Bounds on the barrier to linearity of HSiO

HSiO lies in the yz plane, with z pointing from Si to O and H on the +y side. The geometries, and the symmetries whose lowest states are wanted, are (each labelled in its own group):
∠HSiO | Si–H | Si–O | state | configuration
118° | 1.54 Å | 1.55 Å | ²A′ in Cs | 6a′² 7a′² 8a′² 9a′² 2a″² 10a′¹
150° | 1.56 Å | 1.54 Å | ²A′ in Cs | 6a′² 7a′² 8a′² 9a′² 2a″² 10a′¹
180° | 1.99 Å | 1.53 Å | ²A₁ in C₂v | 5σ² 6σ² 7σ² 2π⁴ 8σ¹

At each geometry Ĥ is the Coulomb Hamiltonian of 11 electrons (12 more are frozen) in 9 orbitals: the highest occupied orbitals of restricted Hartree–Fock in cc-pVTZ, and the virtual combinations that complete the STO-3G space by largest overlap. Its rounded integrals define a finite-basis problem, not the continuum one. Bound the energy differences, in mEh, from k Lanczos steps on each Hartree–Fock (HF) determinant. Bounds are rounded outwards. Widths are taken from the printed bounds; other table entries, intermediate steps and diagnostics use unrounded values.

As exceptions, Ritz differences, bounds on differences and percentages based on them come from bounds that are already rounded. The percentage after “at least” is rounded down.

Count each spectrum from its own HF energy (−364.360 Eh at 118°), so that the first Lanczos element is a₁ = 0. Later diagonal elements are a_k, and off-diagonal ones b_k. β is the second level rounded down, proved by an untimed Cholesky factorization of the whole matrix with its lowest state lifted. Percentages are the largest uncertified weights of excitations.
∠HSiO | HF energy | states | second level | β | largest part of b₁² | b₁ | a₂ | b₂
118° | 0 | 3080 | 85% 9a′ → 10a′ | 63 | 12% 8a′ 2a″ → 3a″ 12a′ | 320.53 | 1728.45 | 933.47
150° | 14.52324 | 3080 | 79% 9a′ → 10a′ | 112 | 10% 9a′ 2a″ → 3a″ 11a′ | 320.34 | 1739.45 | 960.38
180° | 49.43665 | 1568 | 75% 7σ → 8σ | 157 | 31% 2π² → 3π² | 340.22 | 1751.08 | 1044.68

The lowest Ritz value U is an upper bound, and Temple's U − σ²/(β − U) a lower one. Lehmann's, the best from the same moments, is the lowest level after adding the diagonal element that makes β an eigenvalue. Take k = 2. At 118°, U = 1728.45/2 − √(1728.45²/4 + 320.53²) ≈ −57.53, with the residual σ = 933.47×57.53/√(320.53² + 57.53²) = 164.91, so Temple gives −57.53 − 164.91²/120.53 ≈ −283.2. Lehmann's extra element is 63 + 933.47²/(1728.45 − 63 + 320.53²/63) = 327.4, which gives −239.2. At 180°, U = 1751.08/2 − √(1751.08²/4 + 340.22²) ≈ −63.78, with the residual σ = 1044.68×63.78/√(340.22² + 63.78²) = 192.49, so Temple gives −63.78 − 192.49²/220.78 ≈ −231.7. Lehmann's extra element is 157 + 1044.68²/(1751.08 − 157 + 340.22²/157) = 625.1, which gives −191.3.

To enclose the difference between 180° and 118° (uncertified, 38.97), start from that of the HF energies, add a bound on the first one's correlation energy, and subtract the opposite bound on the second's. The correlation energies shown use Lehmann's bound:
k | ms | correlation, 118° | correlation, 180° | Ritz difference (no bound) | Temple | Lehmann | width/difference
1 | 8 | [−1630.9, 0] | [−737.3, 0] | 49.4 | [−687.9, 1680.4] | [−687.9, 1680.4] | 61
2 | 16 | [−239.2, −57.5] | [−191.3, −63.7] | 43.2 | [−124.8, 269.0] | [−84.4, 225.0] | 7.9
3 | 23 | [−121.8, −67.6] | [−117.2, −77.0] | 40.04 | [−23.4, 121.7] | [−0.2, 94.3] | 2.4
4 | 30 | [−93.1, −71.0] | [−97.3, −81.6] | 38.84 | [10.6, 78.6] | [23.1, 61.0] | 0.97
6 | 44 | [−80.0, −73.5] | [−88.2, −84.6] | 38.34 | [29.5, 56.2] | [34.7, 44.9] | 0.26
8 | 59 | [−76.8, −74.5] | [−86.35, −85.42] | 38.52 | [36.09, 45.42] | [37.58, 40.82] | 0.083
10 | 72 | [−75.82, −74.98] | [−85.93, −85.67] | 38.75 | [38.05, 41.54] | [38.48, 39.59] | 0.028
12 | 84 | [−75.44, −75.14] | [−85.794, −85.734] | 38.84 | [38.706, 39.753] | [38.782, 39.143] | 0.0093
16 | 110 | [−75.308, −75.254] | [−85.764, −85.759] | 38.93 | [38.907, 39.247] | [38.926, 38.986] | 0.0015

Against the uncertified −75.30 and −85.76, the printed upper bounds at k = 4 are off by 4.3 and 4.16, which cancel to 0.14 in their difference. In the enclosure they add, along with Lehmann's 17.8 and 11.54, to 37.8 before its own rounding. The first row to prove that 180° lies above 118° is k = 4. Correlation within this space lowers the difference by at least 21%.

∠HSiO | largest weights (uncertified) | correlation, k = 16 | above 118° | kJ/mol | CCSD(T), kJ/mol
118° | 92% ROHF | [−75.308, −75.254] | 0 | 0 | 0
150° | 92% ROHF | [−75.443, −75.421] | [14.334, 14.411] | [37.63, 37.84] | 41.6
180° | 92% ROHF and 2.9% 2π² → 3π² | [−85.764, −85.759] | [38.926, 38.986] | [102.20, 102.36] | 115.9

No other symmetry of the same spin in this space falls below these bounds. So in this model any path from 118° through the 180° geometry climbs at least 102.20 kJ/mol; other paths are not bounded. The last column, uncertified, correlates the valence electrons in all of cc-pVTZ. It puts 180° 13% above the middle of its interval, an effect of the small space that the bounds do not cover.